Three electrons on a ring with a barrier

Three electrons (ħ = m = 1) move in the continuum on a ring of circumference 12, with −6 ≤ x ≤ 6, in the potential v(x) = 2χ[−0.5, 0.5], where χ is 1 on its interval and 0 elsewhere. They have the softened Coulomb repulsion w(r) = 1/√(r² + 1) along the chord r = (12/π)|sin(πΔx/12)|. E is the lowest doublet without flux. What does a flux Φ of half a quantum do?

Bounds, including those on w and one-electron levels, are rounded outwards (lower ones down, upper ones up). Tabulated gaps come from the printed numbers.

The lowest one-electron levels are:
Φ | orbital | free wavenumber | energy to first order in v | certified at least
0 | 1 | 0 | 0 + 0.167 | 0.032
0 | 2, 3 | ±(1/6)π | 0.137 + 0.167 ± 0.159 | 0.142, 0.291
0 | 4, 5 | ±(1/3)π | 0.548 + 0.167 ± 0.138 | 0.570, 0.799
½ | 1, 2 | ±(1/12)π | 0.034 + 0.167 ± 0.165 | 0.035, 0.129
½ | 3, 4 | ±(1/4)π | 0.308 + 0.167 ± 0.150 | 0.320, 0.514
Dropping w gives E ≥ 2 × 0.032 + 0.142 = 0.206, and w ≥ w(12/π) ≥ 0.253 for each of three pairs raises that to 0.965.

A preliminary trial state gives E ≤ 1.38. Bazley's inequality w ≥ P[P(w + c)⁻¹P]⁻¹P − c holds for any projection P and shift c > 0. If P keeps the orbital products with energy under the cutoff 1.38 + 3c, all others stay at or above 1.38, and a finite matrix gives the bound. Projected singly, the pairs in the orbitals (1,1,2), even or odd under exchange, would trade means for harmonic means:
pair | number | ⟨w⟩ | 1/⟨1/(w + 0.1)⟩ − 0.1
(1,1) even | 1 | 0.515 | 0.435
(1,2) odd | 1.5 | 0.454 − 0.140 ≈ 0.314 | 0.301
(1,2) even | 0.5 | 0.454 + 0.140 ≈ 0.594 | 0.514
First order is about 0.206 + 0.515 + 1.5 × 0.314 + 0.5 × 0.594 ≈ 1.489. The cutoff 1.68 keeps 43 doublets and gives 1.368. The best trial state's main configurations in the first eight orbitals have these uncertified weights.
orbitals | energy | in that matrix's lowest state | in the best trial state
(1,1,2) | 2 × 0.032 + 0.142 = 0.206 | 0.8005 | 0.7920
(1,2,3) | 0.032 + 0.142 + 0.291 = 0.465 | 0.1080 | 0.1098
(2,3,3) | 0.142 + 2 × 0.291 = 0.724 | 0.0390 | 0.0417
(1,1,4) | 2 × 0.032 + 0.570 = 0.634 | 0.0263 | 0.0262
(1,3,4) | 0.032 + 0.291 + 0.570 = 0.893 | 0.0093 | 0.0103
(1,2,5) | 0.032 + 0.142 + 0.799 = 0.973 | 0.0072 | 0.0078
(2,4,4) | 0.142 + 2 × 0.570 = 1.282 | 0.0024 | 0.0028
all others | – | 0.0073 | 0.0094

Rayleigh–Ritz gives upper bounds, and gaps are relative to w's effect, 1.17.
c | cutoff | states | lower | upper | gap | time
0.1 | 1.68 | 43 | 1.3687 | 1.3741 | 0.46% | 50 ms
0.5 | 2.88 | 108 | 1.37133 | 1.37205 | 0.062% | 90 ms
1.5 | 5.88 | 345 | 1.371778 | 1.371864 | 0.0074% | 0.10 s
3 | 10.38 | 851 | 1.371823 | 1.371844 | 0.0018% | 0.53 s
So 1.371823 ≤ E ≤ 1.371844. Even without w, the enclosures of the orbital energies would leave a gap of 7.0×10⁻⁶. The trial state has ⟨Σw⟩ ≈ 1.08 and largest natural occupations 1.800, 0.992, 0.184, 0.018.

The same method encloses the other states.
state | bound without w | main orbitals and weight | lower | upper | minus E
lowest quartet at Φ = 0 | 0.465 | (1,2,3), 98% | 1.461450 | 1.461474 | [0.089606, 0.089651]
lowest doublet at Φ = ½ | 0.199 | (1,1,2), 79% | 1.365216 | 1.365240 | [−0.006628, −0.006583]
lowest quartet at Φ = ½ | 0.484 | (1,2,3), 97% | 1.480008 | 1.480027 | [0.108164, 0.108204]
The flux lowers the ground state by between 0.006583 and 0.006628. The ground state is a doublet at both fluxes.

Other repulsions give:
w | ground state at Φ = 0 | at Φ = ½ | shift
0.1/√(r² + 1) | doublet [0.33437, 0.33439] | doublet [0.32788, 0.32790] | [−0.00651, −0.00647]
0.25/√(r² + 1) | doublet [0.51907, 0.51909] | doublet [0.51266, 0.51269] | [−0.00643, −0.00638]
0.5/√(r² + 1) | doublet [0.81487, 0.81491] | doublet [0.80853, 0.80858] | [−0.00638, −0.00629]
1.5/√(r² + 1) | doublet [1.89643, 1.89648] | doublet [1.88941, 1.88945] | [−0.00707, −0.00698]